The order of the levels of an algebraically screened charge

In the continuum in three dimensions, H = −½∇² + V(r) in atomic units, with V(r) = −1/(r(1 + 0.01r)³). A level's label starts with its number of radial nodes plus ℓ + 1. In what order do the lowest levels come, and how short a proof does each step have?

Bounds are rounded outwards (lower ones down, upper ones up), and each staircase's heights away from the curve that it bounds, sometimes with an extra margin. Gaps between levels come from the printed numbers.

At a fixed energy ε, w = √r times the radial function obeys w″ = Qw in the variable ln r, with Q = (ℓ + ½)² + 2r²(V − ε). By Sturm's theorem its zeros count the sector's levels below ε, and raising Q can only remove zeros. So a staircase above Q can prove that one level is below ε, and a staircase below Q that the next is above. The table lists consecutive levels from a validated integration, with the running number of states, not counting spin. It then gives the gap to the next level, between the middles of their intervals and relative to the lower one's binding energy, a separating ε, and the fewest steps found for the two staircases, with at most 60 each and round radii.

level | E between | states | gap | ε | steps
1s | −0.4709 and −0.4708 | 1 | 79% | −0.21 | 5 + 4
2s | −0.098240 and −0.098239 | 2 | 0.50% | – | none found
2p | −0.097744 and −0.097743 | 5 | 67% | −0.06 | 5 + 7
3s | −0.032106 and −0.032105 | 6 | 1.2% | – | none found
3p | −0.031710 and −0.031709 | 9 | 2.5% | – | none found
3d | −0.030910 and −0.030909 | 14 | 63% | −0.021 | 6 + 9
4s | −0.011492 and −0.011491 | 15 | 2.5% | – | none found
4p | −0.011202 and −0.011201 | 18 | 5.2% | – | none found
4d | −0.010616 and −0.010615 | 23 | – | – | –

On a step of height ±k², let a be k times its length in ln r. Then y = w′/w becomes k(y + k tanh a)/(k + y tanh a) for +k², and k(y − k tan a)/(k + y tan a) for −k². A finite first step starts w at y = k, and the last step adds a zero if it's entered with y < −k. A wall is an infinitely high step, which starts w at zero or ends the count. Each row gives the radius where a step ends, its height (proved in interval arithmetic), a, the new y and the zeros so far. The proof itself uses unrounded a and y.

For 1s < −0.21, Q = 0.25 + 0.42r² − 2r/(1 + 0.01r)³, and a staircase above Q must give at least one zero:
r | height | a | y | zeros
0.38 | 0.26 | – | 0.5099 | 0
0.89 | −0.44 | 0.5645 | 0.06042 | 0
3.3 | −1.15 | 1.405 | −4.756 | 0
6.5 | 7.24 | 1.824 | 3.248 | 1
∞ | wall | – | – | 1

For 2s > −0.21, Q = 0.25 + 0.42r² − 2r/(1 + 0.01r)³, and a staircase below Q must give at most one zero:
r | height | a | y | zeros
0.105 | 0.04 | – | 0.2000 | 0
0.42 | −0.51 | 0.9900 | −0.6225 | 0
5 | −1.85 | 3.369 | −1.048 | 1
∞ | 2.11 | – | k ≈ 1.453 | 1

For 2p < −0.06, Q = 2.25 + 0.12r² − 2r/(1 + 0.01r)³, and a staircase above Q must give at least one zero:
r | height | a | y | zeros
1.75 | 2.26 | – | 1.503 | 0
3.2 | −0.7 | 0.5050 | 0.5222 | 0
8.5 | −2.34 | 1.494 | −3.565 | 0
14.5 | 8.17 | 1.527 | 7.160 | 1
∞ | wall | – | – | 1

For 3s > −0.06, Q = 0.25 + 0.12r² − 2r/(1 + 0.01r)³, and a staircase below Q must give at most two zeros:
r | height | a | y | zeros
0.1 | 0.05 | – | 0.2236 | 0
0.34 | −0.41 | 0.7836 | −0.3074 | 0
0.75 | −1.15 | 0.8484 | −2.259 | 0
2.65 | −3.81 | 2.464 | −0.3560 | 1
10.5 | −5.51 | 3.232 | −0.5764 | 2
14 | −2.09 | 0.4159 | −1.474 | 2
∞ | 4.87 | – | k ≈ 2.207 | 2

For 3d < −0.021, Q = 6.25 + 0.042r² − 2r/(1 + 0.01r)³, and a staircase above Q must give at least one zero:
r | height | a | y | zeros
4.4 | 6.26 | – | 2.502 | 0
7.5 | −0.67 | 0.4365 | 0.8739 | 0
16 | −3.46 | 1.409 | −2.715 | 0
20.5 | 0.47 | 0.1699 | −7.797 | 0
32 | 21.44 | 2.062 | 5.258 | 1
∞ | wall | – | – | 1

For 4s > −0.021, Q = 0.25 + 0.042r² − 2r/(1 + 0.01r)³, and a staircase below Q must give at most three zeros:
r | height | a | y | zeros
0.074 | 0.1 | – | 0.3162 | 0
0.225 | −0.2 | 0.4973 | 0.05309 | 0
0.43 | −0.6 | 0.5017 | −0.3583 | 0
0.86 | −1.4 | 0.8201 | −2.409 | 0
2.65 | −4.4 | 2.361 | −0.1541 | 1
4 | −6.2 | 1.025 | −4.739 | 1
21 | −10.8 | 5.449 | −0.4323 | 3
28 | −5 | 0.6433 | −2.466 | 3
∞ | 6.4 | – | k ≈ 2.530 | 3